Bose–Hubbard model on the chain at filling 1

Each site of the infinite chain holds any number of bosons, n = b†b. A site has 2 neighbours.
H = −Σ_⟨ij⟩ K_ij + Σ u_i, with K_ij = b_i†b_j + h.c. and u = 10n(n − 1).
Bound e, the lowest energy per site at mean density ⟨n⟩ = 1.

Bounds and percentage ranges are rounded outwards (lower ends down, upper ends up). Gaps and other percentages come from the printed numbers.

Anderson's bound writes H as a sum of overlapping cluster Hamiltonians h, each at least its lowest level. A chemical potential handles the density: replacing u by v = u − 1.3n shifts e by −1.3. Each h conserves N = Σ n, so small N can be diagonalized (levels at or near the minimum are rounded down, to certified floors). For the tail of large N, h is bounded by a sum of one-site floors, since ±K_ij ≤ n_i + n_j.
A bond has h = −K₁₂ + ½(v₁ + v₂). On |1, 1⟩, |2, 0⟩ (symmetrized) it is [−1.3, −2; −2, 8.7]. For N = 0…2 the lowest levels are 0, −1.65, −1.685165. For whole n the floor is 5n² − 6.65n ≥ 8n − 9.65 on each end, so h ≥ 8N − 19.3, which is at least 4.7 from N = 3 on. So e ≥ 1.3 − 1.685165 ≥ −0.38517.

For the star of bonds around a site, let h be 0.87u − 8.61n at the centre, plus the mean of 0.13u − 1.77n − K over its 2 neighbours. For N = 0…6 the lowest levels are 0, −8.67419, −9.71312, −10.607564, −10.42367, −9.97627, −8.57071. For whole n the floor is 8.7n² − 18.31n ≥ 2n − 11.61 on the centre and 0.65n² − 2.035n ≥ 2n − 6.255 on each of 2 tips, so h ≥ 2N − 24.12, which is at least −10.12 from N = 7 on. The stars add up to H with u replaced by u − 10.38n, so e ≥ 10.38 − 10.607564 ≥ −0.22757.

Trial states bound e from above. The best Gutzwiller product of one-site states that was found has n = 1. On-site energy 0 and hopping 0 give e ≤ 0.00000. Products of clusters of 2 sites, holding 1/2 of the bonds, give −0.09901. A pair gas starts from n = 1 everywhere, with energy 0. Exciting a bond to (|2, 0⟩ + |0, 2⟩)/√2 costs Δ = 20, with matrix element τ = 2. Let ψ be the square root of a distribution that excites disjoint bonds with weight y² each, y = 0.097. As ψ ≥ 0 and no off-diagonal element of H is positive, other hops can be dropped, and a bond that is excited with probability w adds at most w(Δ − 2τ/y). The monomer–dimer recursion gives w ≥ 0.00915147. With 1 bond per site that adds at most −0.194350, so e ≤ −0.19435. Matrix-product states of bond dimension 2, 4, 8 and 12 give −0.10177, −0.19947, −0.19947 and −0.19948.

In the table, a cluster's bonds first have equal weights within a class, each with its share of its ends. Then each u, n and bond gets its own weight. The chemical potential is optimized for every entry. Sectors up to the listed N are certified one by one, on symmetric states, which hold the lowest level by Perron–Frobenius. An asterisk means that the tail's floor is reached, so a higher N could do better. Gaps from the reweighted bounds to −0.19948 are relative to T = 0.398, the size of the hopping energy in the matrix-product state.
clusters | sites | N ≤ | states in the largest sector | e ≥ (equal) | e ≥ (reweighted) | gap | seconds
bonds | 2 | 24 | 13 | −0.38517 | −0.38517 | 47% | 0.07
stars | 3 | 6 | 16 | −0.26594 | −0.22755 | 7.1% | 0.09
4 consecutive sites | 4 | 12 | 231 | −0.24305 | −0.20480 | 1.3% | 0.5
5 consecutive sites | 5 | 19 | 4455 | −0.23210 | −0.20089 | 0.35% | 2
6 consecutive sites | 6 | 23 | 49140 | −0.22561 | −0.20019* | 0.18% | 43
7 consecutive sites | 7 | 19 | 88660 | −0.22125 | −0.20020* | 0.18% | 66
8 consecutive sites | 8 | 17 | 173052 | −0.21816 | −0.20034* | 0.22% | 130

For the 6 consecutive sites, leaving the weights of n, of u or of the bonds unoptimized gives −0.21325, −0.22155 or −0.20926. With all weights free, also making equivalent sites agree on every P(n) up to n = 4 gives −0.19997. Thus −0.19997 ≤ e ≤ −0.19948, and the Gutzwiller bound is too high by 50% to 51% of T.

With the hopping scaled by s, using reweighted 5 consecutive sites:
s | e ≥ | Gutzwiller e ≤ | its largest |⟨b⟩|
1/4 | −0.01252 | 0.00000 | 0
1/2 | −0.05009 | 0.00000 | 0
3/4 | −0.11281 | 0.00000 | 0
5/4 | −0.31481 | 0.00000 | 0
3/2 | −0.45525 | 0.00000 | 0
2 | −0.81757 | −0.06724 | 0.47
As e is concave in s, the true hopping energy at s = 1 is at least (−0.31481 + 0.19948)/0.25 = −0.46132 and at most (−0.19948 + 0.11281)/0.25 = −0.34668.